Electron capture from B⁴⁺ (n = 3) into Na¹⁰⁺ (n = 6)

An electron in ℝ³ has H = −½Δ − 11/r_A − 5/r_B in atomic units, with A and B fixed R apart. In ξ = (r_A+r_B)/R and η = (r_B−r_A)/R, the level 7iπ of NaB¹⁵⁺ has axial angular momentum m = 1, no node in ξ and 5 nodes in η, and 8kπ has one more in η (the names are those of the united atom). How close do their energies E come for 15 ≤ R ≤ 23?

Bounds are rounded outwards (lower ones down, upper ones up). Percentages and the tables' bounds on the gap come from the printed numbers.

A's n = 6 parabolic state with n₁ = 0, n₂ = 4 has E ≈ −121/72 − 5/R − 180/(11R²) − 5490/(121R³), and B's n = 3 state with n₂ = 1 has E ≈ −25/18 − 11/R − 99/(10R²) + 99/(25R³). To order 1/R these uncertified curves meet at 6/(7/24) = 20.6, and with all their terms at 18.9. Their combinations have 4 + 1 = 5 or 6 nodes in η.

With E = −2p²/R², 2r_Ar_B(H−E) is the sum of X = −∂(ξ²−1)∂ + 1/(ξ²−1) + p²(ξ²−1) − 16Rξ on ξ > 1 and Y = −∂(1−η²)∂ + 1/(1−η²) + p²(1−η²) − 6Rη on |η| < 1. Both levels use X's lowest eigenvalue α, with Y's sixth or seventh β. Those never coincide, so 7iπ and 8kπ can't cross. As α + β grows with p and vanishes at a level, the level is above a trial energy exactly when α + β > 0 there. On Laguerre and Legendre series, X and Y are diagonal plus a sum of squares. Dropping the squares beyond a cut gives exact floors under α and β, and zeroing the coefficients beyond it gives ceilings.
At R = 18.88075 and p = 18.88075, 7iπ has α ≤ −241.85194 and β ≤ 241.85182, so α + β ≤ −0.00012, and 8kπ has α ≥ −241.8520 and β ≥ 241.8521, so α + β ≥ 0.0001. In Y, 356.5(1−η²) − 113.3η crests at η = −0.16 with the value 365.5, 123.6 above 7iπ's β ≈ 241.9, so the electron has to tunnel from B to A.

At 18.88075, cuts at N Laguerre and L Legendre terms give:
N | L | 7iπ | 8kπ | apart by at least | time
2 | 18 | [−2.15, −1.99] | [−2.02, −1.95] | overlap | 20 ms
2 | 20 | [−2.056, −1.999] | [−2.014, −1.990] | overlap | 20 ms
3 | 23 | [−2.0013, −1.9999] | [−2.0001, −1.9997] | overlap | 20 ms
3 | 26 | [−2.000065, −1.999997] | [−2.000051, −1.999994] | overlap | 20 ms
4 | 29 | [−2.00000163, −2.00000143] | [−1.99999827, −1.99999806] | 0.00000316 | 20 ms
5 | 29 | [−2.00000148, −2.00000144] | [−1.99999811, −1.99999807] | 0.00000333 | 20 ms

From 15 to 23 the two trade places. The last column has each one's probability (uncertified) of being on B's side of the crest in Y's potential.
R | 7iπ | 8kπ | gap ≤ | on B
15 | [−2.169, −2.168] | [−2.107, −2.106] | 0.063 | >0.99, <0.01
18.88 | [−2.000026, −2.000025] | [−2.000015, −2.000014] | 1.2×10⁻⁵ | 0.97, 0.03
18.8805 | [−2.0000090, −2.0000089] | [−2.0000043, −2.0000042] | 4.8×10⁻⁶ | 0.85, 0.15
18.88075 | [−2.000001447, −2.000001446] | [−1.999998082, −1.999998081] | 3.37×10⁻⁶ | 0.48, 0.52
18.881 | [−1.9999954, −1.9999953] | [−1.9999906, −1.9999905] | 4.9×10⁻⁶ | 0.14, 0.86
18.8815 | [−1.999985, −1.999984] | [−1.999974, −1.999973] | 1.2×10⁻⁵ | 0.02, 0.98
23 | [−1.934, −1.933] | [−1.887, −1.886] | 0.048 | <0.01, >0.99

A table says nothing between its rows, but the product RE falls as R grows, by the virial theorem. So on a stretch [x, y] the gap is at least (y × 8kπ's floor at y − x × 7iπ's ceiling at x)/y. For instance,
on [22.47, 23], (22.47×1.94 − 23×1.887)/23 ≥ 0.00829;
on [22.01, 22.47], (22.01×1.946 − 22.47×1.899)/22.47 ≥ 0.00716;
on [21.61, 22.01], (21.61×1.952 − 22.01×1.91)/22.01 ≥ 0.00652;
on [18.88076, 18.880773], (18.88076×2.0000011 − 18.880773×1.9999975)/18.880773 ≥ 2.22×10⁻⁶;
on [18.880747, 18.88076], (18.880747×2.0000015 − 18.88076×1.9999979)/18.88076 ≥ 2.22×10⁻⁶;
on [18.880734, 18.880747], (18.880734×2.0000018 − 18.880747×1.9999982)/18.880747 ≥ 2.22×10⁻⁶;
on [15.46, 15.89], (15.46×2.143 − 15.89×2.076)/15.89 ≥ 0.00900;
on [15, 15.46], (15×2.168 − 15.46×2.09)/15.46 ≥ 0.0134.
178 stretches prove a gap of at least 2.00×10⁻⁶, 250 stretches (6.7 s) prove 3.10×10⁻⁶, and 377 stretches (12 s) prove 3.30×10⁻⁶. So the least gap is in [3.30×10⁻⁶, 3.37×10⁻⁶], which fixes it to 2.1%; its top end is 0.00024% of B⁴⁺'s n = 3 binding energy.

The slopes of the two series differ by 6/R² − 12.9/R³ − 148/R⁴ = 0.0137 at R = 18.9. With that, Landau–Zener theory (no bound) gives even odds of capture in one passage at the radial speed π(3.37×10⁻⁶)²/(2 ln 2 × 0.0137) = 1.9×10⁻⁹.